Order of two Bloch levels at M in a hexagonal lattice with plane group p31m

A particle in the infinite continuum has H = −∇² + V, with

V = 0.1 C₁ − 0.1 C₂
C₁ = cos x + cos y + cos(x − y)
C₂ = sin(2x − y) − sin(x − 2y) − sin(x + y)

The coordinates are the phases bᵢ·r of the cell's reciprocal basis, so ∇² = ∂x² + ∂x∂y + ∂y², with energies in units of ħ²b₁²/2m. Reciprocal vectors G = (h, j) have integer entries, and |G|² = h² + hj + j².

At Bloch vector k = (1/2, 0), sector A is even under (x, y) → (−x, −x + y). Sector B is odd under (−x, −x + y). Bound their lowest levels, E_A and E_B, and Δ = E_B − E_A.

Bounds and percentage ranges are rounded outwards (lower limits down, upper ones up). Percentages and bounds on Δ come from the printed numbers.

Term by term V ≥ −(0.1×3 + 0.1×3) = −0.6, and subdividing the cell proves V ≥ v = −0.283.

Sector A has symmetrized waves of kinetic energy 0.25, 0.75, 0.75, …, of which eleven are needed.

function | kinetic energy t | mean square
f₁ = cos(x/2) | 0.25 | 1/2
f₂ = cos(x/2 − y) | 0.75 | 1/2
f₃ = sin(x/2 − y) | 0.75 | 1/2
f₄ = cos(3x/2 − y) + cos(x/2 + y) | 1.75 | 1
f₅ = sin(3x/2 − y) − sin(x/2 + y) | 1.75 | 1
f₆ = cos(3x/2) | 2.25 | 1/2
f₇ = cos(3x/2 − 2y) + cos(x/2 − 2y) | 3.25 | 1
f₈ = sin(3x/2 − 2y) + sin(x/2 − 2y) | 3.25 | 1
f₉ = sin(5x/2 − y) − sin(3x/2 + y) | 4.75 | 1
f₁₀ = sin(5x/2 − 2y) − sin(x/2 + 2y) | 5.25 | 1
f₁₁ = sin(3x/2 − 3y) | 6.75 | 1/2

C₁f₁ = (1/2) f₁ + f₂ + (1/2) f₄ + (1/2) f₆
C₂f₁ = (1/2) f₅ − (1/2) f₈ + (1/2) f₉
Vf₁ = 0.05 f₁ + 0.1 f₂ + 0.05 f₄ − 0.05 f₅ + 0.05 f₆ + 0.05 f₈ − 0.05 f₉
C₁f₂ = f₁ + (1/2) f₄ + (1/2) f₇
C₂f₂ = −(1/2) f₃ + (1/2) f₁₀ − (1/2) f₁₁
Vf₂ = 0.1 f₁ + 0.05 f₃ + 0.05 f₄ + 0.05 f₇ − 0.05 f₁₀ + 0.05 f₁₁

So f₁ has energy θ = 0.25 + 0.05 = 0.3, and squared couplings (after normalization) w₂ = 0.1² = 0.01, w₄ = 0.05²×2 = 0.005, w₅ = 0.05²×2 = 0.005, w₆ = 0.05² = 0.0025, w₈ = 0.05²×2 = 0.005 and w₉ = 0.05²×2 = 0.005. Orthogonal to f₁ and f₂, H ≥ t + v ≥ 0.75 − 0.283 = 0.467. So E = 0.2672 is a lower bound if the Schur complement of H − E on f₁ and f₂ is nonnegative. Each other function lowers that by at most the product of its couplings over t + v − E, which leaves 1/2 × [[a, b], [b, c]], with
a = 0.0328 − 0.01/1.1998 − 0.0025/1.6998 − 0.005/2.6998 − 0.005/4.1998 ≥ 0.01995
c = 0.4828 − 0.0025/0.1998 − 0.005/1.1998 − 0.005/2.6998 − 0.005/4.6998 − 0.0025/6.1998 ≥ 0.4628
|b| = |0.1 − 0.005/1.1998| ≤ 0.09584
As a > 0 and ac ≥ b², E_A ≥ 0.2672. From above, f₁ + u f₂ has energy (0.3 + 0.2 u + 0.75 u²)/(1 + u²), and u = −0.21 gives E_A ≤ 0.2788.

Sector B starts at t = 0.25, 1.75, 1.75, …, of which eleven are needed.

function | t | mean square
g₁ = sin(x/2) | 0.25 | 1/2
g₂ = cos(3x/2 − y) − cos(x/2 + y) | 1.75 | 1
g₃ = sin(3x/2 − y) + sin(x/2 + y) | 1.75 | 1
g₄ = sin(3x/2) | 2.25 | 1/2
g₅ = cos(3x/2 − 2y) − cos(x/2 − 2y) | 3.25 | 1
g₆ = sin(3x/2 − 2y) − sin(x/2 − 2y) | 3.25 | 1
g₇ = cos(5x/2 − y) − cos(3x/2 + y) | 4.75 | 1
g₈ = cos(5x/2 − 2y) − cos(x/2 + 2y) | 5.25 | 1
g₉ = sin(5x/2) | 6.25 | 1/2
g₁₀ = sin(5x/2 − 3y) − sin(x/2 − 3y) | 7.75 | 1
g₁₁ = sin(7x/2 − 2y) + sin(3x/2 + 2y) | 9.25 | 1

C₁g₁ = −(1/2) g₁ + (1/2) g₃ + (1/2) g₄
C₂g₁ = (1/2) g₂ + (1/2) g₅ − (1/2) g₇
Vg₁ = −0.05 g₁ − 0.05 g₂ + 0.05 g₃ + 0.05 g₄ − 0.05 g₅ + 0.05 g₇
C₁g₂ = (1/2) g₅ + (1/2) g₇ + (1/2) g₈
C₂g₂ = g₁ + (1/2) g₃ − (1/2) g₆ − g₉ − (1/2) g₁₀ + (1/2) g₁₁
Vg₂ = −0.1 g₁ − 0.05 g₃ + 0.05 g₅ + 0.05 g₆ + 0.05 g₇ + 0.05 g₈ + 0.1 g₉ + 0.05 g₁₀ − 0.05 g₁₁

Here θ = 0.25 − 0.05 = 0.2, and w₂ = 0.05²×2 = 0.005, w₃ = 0.05²×2 = 0.005, w₄ = 0.05² = 0.0025, w₅ = 0.05²×2 = 0.005 and w₇ = 0.05²×2 = 0.005. Keeping g₁ and g₂, with E = 0.1887 below 1.75 − 0.283:
a = 0.0113 − 0.005/1.2783 − 0.0025/1.7783 − 0.005/2.7783 − 0.005/4.2783 ≥ 0.00301
c = 3.1226 − 0.005/1.2783 − 0.01/2.7783 − 0.005/4.2783 − 0.005/4.7783 − 0.01/5.7783 − 0.005/7.2783 − 0.005/8.7783 ≥ 3.10988
|b| = |−0.1 + 0.005/1.2783 + 0.005/2.7783 − 0.005/4.2783| ≤ 0.09546
As a > 0 and ac ≥ b², E_B ≥ 0.1887. From above, g₁ + u g₂ has energy (0.2 − 0.2 u + 3.5 u²)/(1 + 2 u²), and u = 0.032 gives E_B ≤ 0.1968.

So far −0.0901 ≤ Δ ≤ −0.0704, which already puts B lower. Now let P project on a sector's n functions of least kinetic energy, listed above or not. Ritz's upper bound ignores the rest. Schur's lower bound keeps the couplings to them, but lowers V to −0.283 among them. Aronszajn's lowers W = V + 0.283 ≥ 0 to WP(PWP)⁻¹PW, and also bounds the second level, which Temple's inequality needs.

sector | n | Ritz (upper) | Schur | Aronszajn | Temple | (upper − best lower)/splitting | time
A | 1 | 0.300 | 0.242 | 0.250 | 0.105 | 63% | 3 ms
A | 3 | 0.279 | 0.267 | 0.268 | 0.230 | 14% | 3 ms
A | 8 | 0.2704 | 0.2691 | 0.2692 | 0.2590 | 1.5% | 3 ms
A | 19 | 0.2692633 | 0.2692620 | 0.2692620 | 0.2692332 | 0.0016% | 4 ms
B | 1 | 0.200 | 0.187 | 0.188 | 0.182 | 15% | 3 ms
B | 3 | 0.1938 | 0.1897 | 0.1898 | 0.1857 | 5.1% | 3 ms
B | 8 | 0.190089 | 0.190077 | 0.190077 | 0.190040 | 0.015% | 3 ms
B | 19 | 0.19007829 | 0.19007802 | 0.19007803 | 0.19007621 | 0.00033% | 4 ms

Hence −0.07918527 ≤ Δ ≤ −0.07918371, and B is lower. Among all the levels at this k (uncertified), E_A is band 2 and E_B is band 1.

First-order perturbation theory gives Δ = −0.1. Second order gives 0.3 − 0.01/0.5 − 0.01/1.5 − 0.0025/2 − 0.005/3 − 0.005/4.5 ≈ 0.2693056 for A, which is provably too high, by 0.053% to 0.056% of |Δ|. For B it gives 0.2 − 0.01/1.5 − 0.0025/2 − 0.005/3 − 0.005/4.5 ≈ 0.1893056, which is provably too low, by about 0.98% of |Δ|.

Against E_A ≈ 0.2692620 (from a more precise calculation), at n = 8 the Ritz value, 0.2703216, is 0.0010596 too high and the Schur bound, 0.2691964, is 0.0000656 too low. The omitted part of the state has mean kinetic energy 4.8 and mean potential −0.02 (uncertified), where the bound assumes −0.283. Giving every omitted function the least of their kinetic energies, 4.75, makes the Schur bound 0.2691755, which multiplies its error by 1.3. Using the floor −0.6 instead makes the Schur bound 0.2691058, which multiplies its error by 2.4.